Squares of differential operators for a quartic dispersion

(a) On the line, with p = −i d/dx, let H = p⁴ + (1/2)px²p + (1/2)p² + 4x⁴ − 4x². Enclose E₀, the infimum of ⟨H⟩.
(b) As in (a), with H = p⁴ + (1/2)px²p + 2p² + 4x⁴ − 4x².
(c) As in (a), with H = p⁴ + (1/2)px²p + 3p² + 4x⁴ − 4x².

Bounds are rounded outwards (lower ones down, upper ones up). Gaps and percentages come from the rounded numbers as printed.

(a) H is real, so take ψ real. Products are reduced by parts: ∫fψψ′ = −½∫f′ψ², ∫fψ′ψ″ = −½∫f′ψ′² and ∫fψψ″ = ∫(½f″ψ² − fψ′²).

The squares
  ‖ψ″ − (1/4)x²ψ + (1/2)ψ‖² = ⟨p⁴ + (1/2)px²p − p² + (1/16)x⁴ − (1/4)x² − 1/4⟩
  (63/16)‖x²ψ − (2/3)ψ‖² = ⟨(63/16)x⁴ − (21/4)x² + 7/4⟩
  (3/2)‖ψ′ + xψ‖² = ⟨(3/2)p² + (3/2)x² − 3/2⟩
add up to ⟨H⟩, so E₀ ≥ 0.

Mixing xψ′ into the squares does better:
  ‖ψ″ + 2x²ψ + (53/25)xψ′ + (19/25)ψ‖² = ⟨p⁴ + (309/625)px²p − (91/25)p² + 4x⁴ − (242/25)x² + 1854/625⟩
  (7/1250)‖xψ′ + (36/7)ψ‖² = ⟨(7/1250)px²p + 522/4375⟩
  (207/50)‖ψ′ + (242/207)xψ‖² = ⟨(207/50)p² + (29282/5175)x² − 121/25⟩
  (112/5175)‖xψ‖² = ⟨(112/5175)x²⟩
These add up to ⟨H − 307/175⟩, so E₀ ≥ 307/175 > 1.754.

The state e^(−2x²/3) has ⟨p⁴⟩ = 4/3, ⟨px²p⟩ = 3/4, ⟨p²⟩ = 2/3, ⟨x⁴⟩ = 27/64 and ⟨x²⟩ = 3/8, so E₀ ≤ 4/3 + 3/8 + 1/3 + 27/16 − 3/2 = 107/48 < 2.230.

The state (1 + x²/3)e^(−5x²/6) has ⟨p⁴⟩ = 1475/1476, ⟨px²p⟩ = 131/164, ⟨p²⟩ = 145/246, ⟨x⁴⟩ = 423/820 and ⟨x²⟩ = 35/82, so E₀ ≤ 1475/1476 + 131/328 + 145/492 + 423/205 − 70/41 = 30251/14760 < 2.050.

So 1.754 ≤ E₀ ≤ 2.050, a gap of 11% of the height above the least value of H's Weyl symbol (2.74). Numerically (uncertified) E₀ ≈ 1.9893. On the same scale the lower bounds 0.000 and 1.754 miss it by 73% and 8.6%, and the upper bounds 2.230 and 2.050 by 8.8% and 2.2%.

(b) The squares
  ‖ψ″ − (1/4)x²ψ + (3/4)ψ‖² = ⟨p⁴ + (1/2)px²p − (3/2)p² + (1/16)x⁴ − (3/8)x² + 1/16⟩
  (63/16)‖x²ψ − (41/63)ψ‖² = ⟨(63/16)x⁴ − (41/8)x² + 1681/1008⟩
  (7/2)‖ψ′ + (9/14)xψ‖² = ⟨(7/2)p² + (81/56)x² − 9/4⟩
  (3/56)‖xψ‖² = ⟨(3/56)x²⟩
add up to ⟨H − 131/252⟩, so E₀ ≥ 131/252 > 0.519.

Mixing xψ′ into the squares does better:
  ‖ψ″ + 2x²ψ + (53/25)xψ′ + (16/25)ψ‖² = ⟨p⁴ + (309/625)px²p − (17/5)p² + 4x⁴ − (254/25)x² + 1908/625⟩
  (7/1250)‖xψ′ + (4/7)ψ‖² = ⟨(7/1250)px²p − 6/4375⟩
  (27/5)‖ψ′ + (16/15)xψ‖² = ⟨(27/5)p² + (768/125)x² − 144/25⟩
  (2/125)‖xψ‖² = ⟨(2/125)x²⟩
These add up to ⟨H − 474/175⟩, so E₀ ≥ 474/175 > 2.708.

The state e^(−x²/2) has ⟨p⁴⟩ = 3/4, ⟨px²p⟩ = 3/4, ⟨p²⟩ = 1/2, ⟨x⁴⟩ = 3/4 and ⟨x²⟩ = 1/2, so E₀ ≤ 3/4 + 3/8 + 1 + 3 − 2 = 25/8 = 3.125.

The state (1 + x²/2)e^(−7x²/8) has ⟨p⁴⟩ = 637/704, ⟨px²p⟩ = 37/44, ⟨p²⟩ = 49/88, ⟨x⁴⟩ = 4/7 and ⟨x²⟩ = 106/231, so E₀ ≤ 637/704 + 37/88 + 49/44 + 16/7 − 424/231 = 3883/1344 < 2.890.

So 2.708 ≤ E₀ ≤ 2.890, a gap of 5.1% of the height above the least value of H's Weyl symbol (3.60). Numerically (uncertified) E₀ ≈ 2.8497. On the same scale the lower bounds 0.519 and 2.708 miss it by 65% and 3.9%, and the upper bounds 3.125 and 2.890 by 7.6% and 1.1%.

(c) The squares
  ‖ψ″ − (1/4)x²ψ + (1/3)ψ‖² = ⟨p⁴ + (1/2)px²p − (2/3)p² + (1/16)x⁴ − (1/6)x² − 7/18⟩
  (63/16)‖x²ψ − (20/27)ψ‖² = ⟨(63/16)x⁴ − (35/6)x² + 175/81⟩
  (11/3)‖ψ′ + (8/11)xψ‖² = ⟨(11/3)p² + (64/33)x² − 8/3⟩
  (2/33)‖xψ‖² = ⟨(2/33)x²⟩
add up to ⟨H − 145/162⟩, so E₀ ≥ 145/162 > 0.895.

Mixing xψ′ into the squares does better:
  ‖ψ″ + 2x²ψ + (53/25)xψ′ + (14/25)ψ‖² = ⟨p⁴ + (309/625)px²p − (81/25)p² + 4x⁴ − (262/25)x² + 1954/625⟩
  (7/1250)‖xψ′ + (16/7)ψ‖² = ⟨(7/1250)px²p + 72/4375⟩
  (156/25)‖ψ′ + (79/78)xψ‖² = ⟨(156/25)p² + (6241/975)x² − 158/25⟩
  (77/975)‖xψ‖² = ⟨(77/975)x²⟩
These add up to ⟨H − 556/175⟩, so E₀ ≥ 556/175 > 3.177.

The state e^(−x²/2) has ⟨p⁴⟩ = 3/4, ⟨px²p⟩ = 3/4, ⟨p²⟩ = 1/2, ⟨x⁴⟩ = 3/4 and ⟨x²⟩ = 1/2, so E₀ ≤ 3/4 + 3/8 + 3/2 + 3 − 2 = 29/8 = 3.625.

The state (1 + x²/2)e^(−7x²/8) has ⟨p⁴⟩ = 637/704, ⟨px²p⟩ = 37/44, ⟨p²⟩ = 49/88, ⟨x⁴⟩ = 4/7 and ⟨x²⟩ = 106/231, so E₀ ≤ 637/704 + 37/88 + 147/88 + 16/7 − 424/231 = 50945/14784 < 3.446.

So 3.177 ≤ E₀ ≤ 3.446, a gap of 6.5% of the height above the least value of H's Weyl symbol (4.14). Numerically (uncertified) E₀ ≈ 3.3895. On the same scale the lower bounds 0.895 and 3.177 miss it by 60% and 5.1%, and the upper bounds 3.625 and 3.446 by 5.7% and 1.4%.